How heavy must a charge −3/4 be to bind to a one-electron ion of nuclear charge 40/41?

In atomic units and in the continuum, two distinguishable particles around a fixed centre 3 have H = p₁²/2 + p₂²/(2m) − 40/(41r₁₃) − 30/(41r₂₃) + 3/(4r₁₂). Bound m*, the infimum of the masses m for which H has a level below its continuum.

Final and intermediate bounds are rounded outwards (lower ones down, upper ones up), with their coefficients rounded in the safe direction. Gaps come from the printed bounds.

1. Projection. For m ≤ 4/3 the threshold is −800/1681, and states with particle 1 outside e^(−40r/41) have at least −200/1681 − 450m/1681 ≥ −800/1681. With P the projector on that orbital, 1/r₁₂ ≥ P/√(r² + 1.78²), where r = r₂₃, by Cauchy–Schwarz and ⟨r₁₃²⟩ = 3.151875 ≤ 1.78². So nothing binds unless particle 2 binds in −W, with rW = (3/4)(40/41 − u/√(1 + u²)) and u = r/1.78. W is positive only for u < 40/9.

2. Hardy. Nothing binds if r²W ≤ 1/(8m). The slope of u²/√(1 + u²) is u(u² + 2)/(1 + u²)^(3/2), which rises until u = √2 and then stays above 1. The maximum of (40/41)u − u²/√(1 + u²) lies at or below u = 0.74, since 0.74·2.5476/1.5476^(3/2) ≥ 40/41. There it equals u²/(1 + u²)^(3/2), which increases up to √2. So it's at most 0.74²/1.5476^(3/2) ≤ 0.285, and m* ≥ 1/(8·(3/4)·1.78·0.285) ≥ 0.328.

3. Bargmann. Binding needs 2m∫rW₊dr > 1. The integral is (3/4)·1.78·[(40/41)u − √(1 + u²)] between 0 and 40/9, or 1068/1025, so m* ≥ 1/(2·(1068/1025)) = 1025/2136 ≥ 0.479.

4. Glaser, Grosse, Martin and Thirring. Binding needs 6m²∫r³W₊²dr ≥ 1. Here ∫u(40/41 − u/√(1 + u²))₊²du = (3281/3362)·(40/9)² − (40/41)·((40/9)·(41/9) − ln(9)) − ln(41/9) ≤ 0.152, so m* ≥ 1/((3/4)·1.78·√(6·0.152)) ≥ 0.784.

5. Binding at m = 1.3. The two atoms now lie at −800/1681 and −585/1681, and E is the bottom of H's spectrum. Any state's mean energy bounds E from above. Put r₁₂ = x + y, r₁₃ = x + z, r₂₃ = y + z, with volume r₁₂r₁₃r₂₃ dx dy dz. For the weight exp(−αx − βy − γz), let Π = αβγ. In units of 1/Π³, the overlap (the integral of 1) is 2(α + β + γ)(αβ + αγ + βγ) − 4Π, and the integral of 1/r₁₂ is 2α²β² + (α + β + γ)Π. By parts, ψ = e^(−F) has ⟨p²⟩ = ⟨∇²F⟩/2. Between two exponentials with exponents a, b and a′, b′ at a particle, its p² gives (a + b)(a′ + b′) − (ab′ + a′b)(1 − cos θ), with θ the angle there, and the integral of 1 − cos θ₁ is 4α²(β + γ). Take ψ = φ + χ/3, with φ = exp(2r₁₂ − 6r₁₃ − 7r₂₃) and χ = exp(−7r₁₃ − r₂₃).
φ² has (α, β, γ) = (8, 10, 26), Π = 2080 and overlap 2·44·548 − 4·2080 = 39904. 1/r₁₂ gives 2·80² + 91520 = 104320, 1/r₁₃ gives 2·208² + 91520 = 178048 and 1/r₂₃ gives 2·260² + 91520 = 226720.
Then p₁² gives −2·104320 + 6·178048 = 859648 and p₂² gives −2·104320 + 7·226720 = 1378400. The kinetic energy is (1/2)·859648 + (5/13)·1378400 = 12479712/13 and the net attraction is −(3/4)·104320 + (40/41)·178048 + (30/41)·226720 = 10715680/41.
φχ has (α, β, γ) = (11, 6, 21), Π = 1386 and overlap 2·38·423 − 4·1386 = 26604. 1/r₁₂ gives 2·66² + 52668 = 61380, 1/r₁₃ gives 2·231² + 52668 = 159390 and 1/r₂₃ gives 2·126² + 52668 = 84420. The three 1 − cos θ give 13068, 4608 and 29988.
Then p₁² gives 28·26604 + 14·13068 = 927864 and p₂² gives 5·26604 + 2·4608 = 142236. The kinetic energy is (1/2)·927864 + (5/13)·142236 = 6742296/13 and the net attraction is −(3/4)·61380 + (40/41)·159390 + (30/41)·84420 = 7020765/41.
χ² has (α, β, γ) = (14, 2, 16), Π = 448 and overlap 2·32·284 − 4·448 = 16384. 1/r₁₂ gives 2·28² + 14336 = 15904, 1/r₁₃ gives 2·224² + 14336 = 114688 and 1/r₂₃ gives 2·32² + 14336 = 16384.
Then p₁² gives 7·114688 = 802816 and p₂² gives 16384. The kinetic energy is (1/2)·802816 + (5/13)·16384 = 5300224/13 and the net attraction is −(3/4)·15904 + (40/41)·114688 + (30/41)·16384 = 4589992/41.
Relative to φ², the other two have the weights (2/3)·(1040/693)³ ≈ 2.2532483 and (1/9)·(65/14)³ ≈ 11.120222. The sums are about 282043.1 for the norm, 6662419 for the kinetic energy and 1892120 for the attraction.
Multiplying the exponents by λ gives ⟨H⟩ ≤ 23.6220λ² − 6.70862λ. At λ ≈ 0.1420, E ≤ −6.70862²/(4·23.6220) ≤ −0.47631. That is below −800/1681.

Result: 0.784 ≤ m* ≤ 1.3. Relative to the mass at which the two atoms are degenerate, 16/9, the gaps are 54.7% (Hardy), 46.2% (Bargmann) and 29.0% (squared potential).

Second case. Two distinguishable particles around a fixed centre 3 have H = p₁²/2 + p₂²/(2m) − 40/(41r₁₃) − 32/(41r₂₃) + 0.8/r₁₂.

1. Projection. For m ≤ 75/64 the threshold is −800/1681, and states with particle 1 outside e^(−40r/41) have at least −200/1681 − 512m/1681 ≥ −800/1681. With P the projector on that orbital, 1/r₁₂ ≥ P/√(r² + 1.78²), where r = r₂₃, by Cauchy–Schwarz and ⟨r₁₃²⟩ = 3.151875 ≤ 1.78². So nothing binds unless particle 2 binds in −W, with rW = 0.8(40/41 − u/√(1 + u²)) and u = r/1.78. W is positive only for u < 40/9.

2. Hardy. Nothing binds if r²W ≤ 1/(8m). The maximum of (40/41)u − u²/√(1 + u²) lies at or below u = 0.74, since 0.74·2.5476/1.5476^(3/2) ≥ 40/41. There it equals u²/(1 + u²)^(3/2), which increases up to √2. So it's at most 0.74²/1.5476^(3/2) ≤ 0.285, and m* ≥ 1/(8·0.8·1.78·0.285) ≥ 0.308.

3. Bargmann. Binding needs 2m∫rW₊dr > 1. The integral is 0.8·1.78·[(40/41)u − √(1 + u²)] between 0 and 40/9, or 5696/5125, so m* ≥ 1/(2·(5696/5125)) ≥ 0.449.

4. Glaser, Grosse, Martin and Thirring. Binding needs 6m²∫r³W₊²dr ≥ 1. Here ∫u(40/41 − u/√(1 + u²))₊²du = (3281/3362)·(40/9)² − (40/41)·((40/9)·(41/9) − ln(9)) − ln(41/9) ≤ 0.152, so m* ≥ 1/(0.8·1.78·√(6·0.152)) ≥ 0.735.

5. Binding at m = 1.2. The two atoms now lie at −800/1681 and −3072/8405, and E is the bottom of H's spectrum. Take ψ = φ + χ/3, with φ = exp(2r₁₂ − 6r₁₃ − 7r₂₃) and χ = exp(−7r₁₃ − r₂₃).
φ² has (α, β, γ) = (8, 10, 26), Π = 2080 and overlap 2·44·548 − 4·2080 = 39904. 1/r₁₂ gives 2·80² + 91520 = 104320, 1/r₁₃ gives 2·208² + 91520 = 178048 and 1/r₂₃ gives 2·260² + 91520 = 226720.
Then p₁² gives −2·104320 + 6·178048 = 859648 and p₂² gives −2·104320 + 7·226720 = 1378400. The kinetic energy is (1/2)·859648 + (5/12)·1378400 = 3012472/3 and the net attraction is −0.8·104320 + (40/41)·178048 + (32/41)·226720 = 10955264/41.
φχ has (α, β, γ) = (11, 6, 21), Π = 1386 and overlap 2·38·423 − 4·1386 = 26604. 1/r₁₂ gives 2·66² + 52668 = 61380, 1/r₁₃ gives 2·231² + 52668 = 159390 and 1/r₂₃ gives 2·126² + 52668 = 84420. The three 1 − cos θ give 13068, 4608 and 29988.
Then p₁² gives 28·26604 + 14·13068 = 927864 and p₂² gives 5·26604 + 2·4608 = 142236. The kinetic energy is (1/2)·927864 + (5/12)·142236 = 523197 and the net attraction is −0.8·61380 + (40/41)·159390 + (32/41)·84420 = 7063776/41.
χ² has (α, β, γ) = (14, 2, 16), Π = 448 and overlap 2·32·284 − 4·448 = 16384. 1/r₁₂ gives 2·28² + 14336 = 15904, 1/r₁₃ gives 2·224² + 14336 = 114688 and 1/r₂₃ gives 2·32² + 14336 = 16384.
Then p₁² gives 7·114688 = 802816 and p₂² gives 16384. The kinetic energy is (1/2)·802816 + (5/12)·16384 = 1224704/3 and the net attraction is −0.8·15904 + (40/41)·114688 + (32/41)·16384 = 22950784/205.
Relative to φ², the other two have the weights (2/3)·(1040/693)³ ≈ 2.253248 and (1/9)·(65/14)³ ≈ 11.12022. The sums are about 282043 for the norm, 6722710 for the kinetic energy and 1900370 for the attraction.
Multiplying the exponents by λ gives ⟨H⟩ ≤ 23.8358λ² − 6.73787λ. At λ ≈ 0.1413, E ≤ −6.73787²/(4·23.8358) ≤ −0.47616. That is below −800/1681.

Result: 0.735 ≤ m* ≤ 1.2. Relative to the mass at which the two atoms are degenerate, 25/16, the gaps are 57.1% (Hardy), 48.1% (Bargmann) and 29.8% (squared potential).